Is the ground state in a magnetic field rotationally symmetric?

(a) A particle in the plane has H = −∇² − BL + B²r²/4 + v, with L its angular momentum, B = 3 and v = r⁶/2 − 16r². Let E(m) be its lowest energy with L = m. Without a field the ground state has m = 0. Prove or refute that it still has.
(b) As in (a), with B = 4.
(c) As in (a), with B = 10.

Bounds are rounded outwards (lower ones down, upper ones up). Differences and percentages come from the rounded numbers as printed.

(a) For ψ = rᵐe^(imθ)f(r) with m ≥ 0, f is a radial function in 2m + 2 dimensions with V = v + B²r²/4 − mB, and E(−m) = E(m) + 2mB.

For m = 4, V = r⁶/2 − 55r²/4 − 12. Take f = φ = r⁷ e^(−2r²), so that f′/φ = 7/r − 4r. Averaging over the normalized φ², ⟨rⁿ⁺²⟩/⟨rⁿ⟩ = (n + 24)/8, so ⟨1/r²⟩ = 4/11, ⟨r²⟩ = 3 and ⟨r⁶⟩ = 273/8. Then
  kinetic = ⟨16r² − 56 + 49/r²⟩ = 48 − 56 + 196/11 = 108/11
  potential = ⟨r⁶/2 − 55r²/4 − 12⟩ = 273/16 − 165/4 − 12 = −579/16
and E(4) ≤ 108/11 − 579/16 = −4641/176 < −26.36.

For m = 0, V = r⁶/2 − 55r²/4. For real W(r), integrating ‖ψ′ + Wψ‖² by parts gives H = A†A + U, with A = d/dr + W and U = V + div W − W², where div W = W′ + W/r (it is enough to treat ψ that vanish near r = 0). As A†A ≥ 0, E(0) ≥ inf U, and a number lies under U if the difference can be written with no negative term. With W = br² + ar, U = r⁶/2 − b²r⁴ − 2abr³ − (a² + 55/4)r² + 3br + 2a, and inf U is largest near a = −6.16 and b = 3.80. For W = 15r²/4 − 97r/16,
  div W = 45r/4 − 97/8 and W² = 225r⁴/16 − 1455r³/32 + 9409r²/256
  U = r⁶/2 − 225r⁴/16 + 1455r³/32 − 12929r²/256 + 45r/4 − 97/8
  U + 21 = (r − 7/4)²[r(r − 7/4)²(r/2 + 7/2) + (5/4)(r − 3/2)² + 37/512] + 5r/1024 + 331/8192 ≥ 0
so E(0) ≥ −21.

So the claim is false. Uncertified, the levels for m = 0 to 5 are −20.776, −23.359, −25.143, −26.196, −26.588 and −26.382. The proved E(0) − E(4) ≥ −21 + 26.36 = 5.36 is 92% of the numerical difference.

(b) For m = 5, V = r⁶/2 − 12r² − 20. Take f = φ = r⁶ e^(−2r²), so that f′/φ = 6/r − 4r. Averaging over the normalized φ², ⟨rⁿ⁺²⟩/⟨rⁿ⟩ = (n + 24)/8, so ⟨1/r²⟩ = 4/11, ⟨r²⟩ = 3 and ⟨r⁶⟩ = 273/8. Then
  kinetic = ⟨16r² − 48 + 36/r²⟩ = 48 − 48 + 144/11 = 144/11
  potential = ⟨r⁶/2 − 12r² − 20⟩ = 273/16 − 36 − 20 = −623/16
and E(5) ≤ 144/11 − 623/16 = −4549/176 < −25.84.

For m = 0, V = r⁶/2 − 12r². With W = ar³, U = (1/2 − a²)r⁶ + (4a − 12)r², and inf U is largest near a = 0.241. For W = r³/4,
  div W = r² and W² = r⁶/16
  U = 7r⁶/16 − 11r²
  U + 43/2 = 7r⁶/16 − 11r² + 43/2 = (r² − 8/3)²(7r²/16 + 5/6) + (3/2)(r² − 29/9)² ≥ 0
so E(0) ≥ −43/2 = −21.5.

So the claim is false. Uncertified, the levels for m = 0 to 5 are −16.178, −19.708, −22.365, −24.251, −25.457 and −26.054. The proved E(0) − E(5) ≥ −21.5 + 25.84 = 4.34 is 44% of the numerical difference.

(c) For m = 5, V = r⁶/2 + 9r² − 50. The state f = e^(−ar²/2) has ⟨rⁿ⁺²⟩/⟨rⁿ⟩ = (n + 12)/(2a), and kinetic energy 6a. So ⟨H⟩ = 6a + 168/a³ + 54/a − 50, which has a minimum near a = 3.84, and a = 4 gives E(5) ≤ 24 + 21/8 + 27/2 − 50 = −79/8 < −9.87.

For m = 0, V = r⁶/2 + 9r². With W = ar, U = r⁶/2 + (9 − a²)r² + 2a, and inf U is largest near a = 3.03. For W = 3r,
  div W = 6 and W² = 9r²
  U = r⁶/2 + 6
  U − 6 = r⁶/2 ≥ 0
so E(0) ≥ 6.

So the claim is false. Uncertified, the levels for m = 0 to 5 are 6.100, 2.376, −1.122, −4.364, −7.335 and −10.027. The proved E(0) − E(5) ≥ 6 + 9.87 = 15.87 is 98% of the numerical difference.